Casimir bounds for Cu₅Mn₂ as an open chain of 7

Sites 1, 2, 4, 6, 7 are Cu²⁺ (s = 1/2); sites 3, 5 are Mn²⁺ (s = 5/2). H = Σ J Sᵢ·Sⱼ over 6 bonds (model values, cm⁻¹):
J = 40 on 1–2, 6–7
J = 30 on 2–3, 3–4, 4–5, 5–6
Bound E₀, the lowest of its 1152 energies, by splitting H into solvable pieces.

Bounds are rounded outwards (lower ones down, upper ones up). Gaps, the slack and its shares come from the printed numbers.

If H is a sum of pieces, E₀ is at least the sum of their lowest eigenvalues. S(A) sums the spins on the sites A, so S(A)² = Σ s(s+1) + 2Σ Sᵢ·Sⱼ. Two such spins of sizes a and b, coupled to c (written a ⊗ b → c), have S(A)·S(B) = [c(c+1) − a(a+1) − b(b+1)]/2. Images are under (1 7)(2 6)(3 5).

Minimizing each bond, E₀ ≥ −2×40×(1/2)×(1/2 + 1) − 4×30×(1/2)×(5/2 + 1) = −270. That would need S₂·S(1,3) = −0.75 − 1.75 = −2.5, below its minimum −2.

A star is a site with some of its neighbours. A linear program shares the couplings among stars:
  30 S₂·S(1,3) ≥ −30×(1/2)×(3 + 1) = −60; likewise S₆·S(5,7)
  30 S₄·S(3,5) ≥ −30×(1/2)×(5 + 1) = −90
  10 S₁·S₂ ≥ −10×(1/2)×(1/2 + 1) = −7.5; likewise S₆·S₇
Pairs in several pieces get their full J: 30 + 10 = 40 on 1–2 (and pairs equivalent by symmetry). So E₀ ≥ −2×60 − 90 − 2×7.5 = −225.

Any state's mean energy bounds E₀ from above. A collinear state with 2, 4, 6 down satisfies every bond and gives −4×37.5 − 2×10 = −170. In a coupled state Sᵢ acts as gᵢS(A) (projection theorem), with g = 1 at first. Joining A to B adds the energy K times the product S(A)·S(B), where K = Σ J gᵢgⱼ over the bonds between them:
  Align S(1,3) to 3: g = 1/6 for s = 1/2 and 5/6 for s = 5/2.
  Align S(5,7) to 3: g = 1/6 for s = 1/2 and 5/6 for s = 5/2.
  S(1,3) with S₂, 3 ⊗ 1/2 → 5/2: product (8.75 − 12 − 0.75)/2 = −2, K = 40×(1/6) + 30×(5/6) = 95/3, energy −190/3; g scales by (12 − 2)/8.75 = 8/7 and −1/7.
  S(5,7) with S₆, 3 ⊗ 1/2 → 5/2: product (8.75 − 12 − 0.75)/2 = −2, K = 30×(5/6) + 40×(1/6) = 95/3, energy −190/3; g scales by (12 − 2)/8.75 = 8/7 and −1/7.
  S(1,2,3) with S(5,6,7), 5/2 ⊗ 5/2 → 5: product (30 − 8.75 − 8.75)/2 = 6.25, K = 0, energy 0; g scales by 1/2 and 1/2.
  S(1,2,3,5,6,7) with S₄, 5 ⊗ 1/2 → 9/2: product (24.75 − 30 − 0.75)/2 = −3, K = 2×30×(10/21) = 200/7, energy −600/7.
So E₀ ≤ −2×190/3 − 600/7 = −4460/21, with S = 9/2.

method | certified E₀ | relative gap to −215.564
6 bonds | ≥ −270.00 | 25%
+ 5 stars | ≥ −225.00 | 4.4%
+ mixtures of S(A)², S(B)², S(A)·S(B) (<0.1 s) | ≥ −225.00 | 4.4%
SDP, ⟨O†O⟩ ≥ 0 for O linear in the spins (12 moments, <0.1 s) | ≥ −367.41 | 70%
SDP, O quadratic (85 moments, <0.1 s) | ≥ −215.652 | 0.041%
collinear | ≤ −170.00 | 21%
coupled | ≤ −212.38 | 1.5%
diagonalization (blocks ≤ 32, <0.1 s) | −215.565 to −215.564 | 0

Uncertified ⟨Sᵢ·Sⱼ⟩, averaged over images, in the ground state (coupled state in brackets): −0.39 (−0.33) on 1–2, −1.59 (−1.67) on 2–3, −1.48 (−1.43) on 3–4. The last split's slack, −215.564 + 225 = 9.436, divides among its pieces by how far their means in that state (from unrounded correlations) exceed their minima:
piece | mean | minimum | share with images
10 S₁·S₂ | −3.93 | −7.5 | 76%
30 S₄·S(3,5) | −88.76 | −90 | 13%
30 S₂·S(1,3) | −59.47 | −60 | 11%

Diagonalization finds S = 9/2 for the ground state. It puts other total spins, led by 7/2, above −203.88, so at least 11.684 cm⁻¹ higher.